Shooting with a truncated series for a quadratic-plus-quartic potential in four dimensions

(a) A particle in four dimensions has H = −∇² + V with V = r⁴/20 + 4r² (ħ²/2m = 1). E₀ is its lowest energy. Enclose E₀ with a few terms of a Taylor series.
(b) E₀ is its lowest energy with angular momentum ℓ = 1. The rest is as in (a).
(c) E₀ is its lowest energy with angular momentum ℓ = 2. The rest is as in (a).

Bounds are rounded outwards (lower ones down, upper ones up). Gaps and percentages come from the rounded numbers as printed.

(a) The ground state has no node, so work among radial states. Here ∇²ψ = ψ″ + 3ψ′/r, with weight r³.

Solve (H − E)Pφ = 0 by a series P = Σcₙrⁿ with c₀ = 1, and cut it off, leaving (H − E)Pφ = Rφ. If P > 0 and R ≥ 0, Barta's inequality gives E₀ ≥ E. If R ≤ 0 up to a first zero of P, then Pφ cut off there is a trial state, and E₀ ≤ E.

With E = 8 and φ = e^(−r²), n(n + 2)cₙ = (4n − 8)cₙ₋₂ + (1/20)cₙ₋₆. So c₂ = 0/8 = 0 and c₄ = 0/24 = 0. Stopping there,
  P = 1 > 0
  R = r⁴/20 ≥ 0
so E₀ ≥ 8.

With E = 81/10 and φ = e^(−r²), n(n + 2)cₙ = (4n − 81/10)cₙ₋₂ + (1/20)cₙ₋₆. So c₂ = (−1/10)/8 = −1/80 and c₄ = (−79/800)/24 = −79/19200. Stopping there,
  P(5) = 1 − 5/16 − 1975/768 < 0
  −R = 79r⁸/384000 + r⁶/1600 + 987r⁴/64000 ≥ 0 up to r = 5
so E₀ ≤ 81/10 = 8.1.

So 8.000 ≤ E₀ ≤ 8.100, a gap of 1.2% of the zero-point energy. Numerically (uncertified) E₀ ≈ 8.0735. On the same scale the lower bound misses it by 0.91%, and the upper by 0.33%.

(b) Writing ψ = rYf(r), with Y a spherical harmonic, makes f a radial function in 6 dimensions, with ∇²f = f″ + 5f′/r and weight r⁵.

With E = 12 and φ = e^(−r²), n(n + 4)cₙ = (4n − 8)cₙ₋₂ + (1/20)cₙ₋₆. So c₂ = 0/12 = 0 and c₄ = 0/32 = 0. Stopping there,
  P = 1 > 0
  R = r⁴/20 ≥ 0
so E₀ ≥ 12.

With E = 61/5 and φ = e^(−r²), n(n + 4)cₙ = (4n − 41/5)cₙ₋₂ + (1/20)cₙ₋₆. So c₂ = (−1/5)/12 = −1/60 and c₄ = (−13/100)/32 = −13/3200. Stopping there,
  P(5) = 1 − 5/12 − 325/128 < 0
  −R = 13r⁸/64000 + r⁶/1200 + 227r⁴/16000 ≥ 0 up to r = 5
so E₀ ≤ 61/5 = 12.2.

So 12.000 ≤ E₀ ≤ 12.200, a gap of 1.6% of the height above the bottom of the well. Numerically (uncertified) E₀ ≈ 12.1462. On the same scale the lower bound misses it by 1.2%, and the upper by 0.44%.

(c) Writing ψ = r²Yf(r), with Y a spherical harmonic, makes f a radial function in 8 dimensions, with ∇²f = f″ + 7f′/r and weight r⁷.

With E = 16 and φ = e^(−r²), n(n + 6)cₙ = (4n − 8)cₙ₋₂ + (1/20)cₙ₋₆. So c₂ = 0/16 = 0 and c₄ = 0/40 = 0. Stopping there,
  P = 1 > 0
  R = r⁴/20 ≥ 0
so E₀ ≥ 16.

With E = 49/3 and φ = e^(−r²), n(n + 6)cₙ = (4n − 25/3)cₙ₋₂ + (1/20)cₙ₋₆. So c₂ = (−1/3)/16 = −1/48 and c₄ = (−23/144)/40 = −23/5760. Stopping there,
  P(5) = 1 − 25/48 − 2875/1152 < 0
  −R = 23r⁸/115200 + r⁶/960 + 217r⁴/17280 ≥ 0 up to r = 5
so E₀ ≤ 49/3 < 16.34.

So 16.00 ≤ E₀ ≤ 16.34, a gap of 2.1% of the height above the bottom of the well. Numerically (uncertified) E₀ ≈ 16.242. On the same scale the lower bound misses it by 1.5%, and the upper by 0.60%.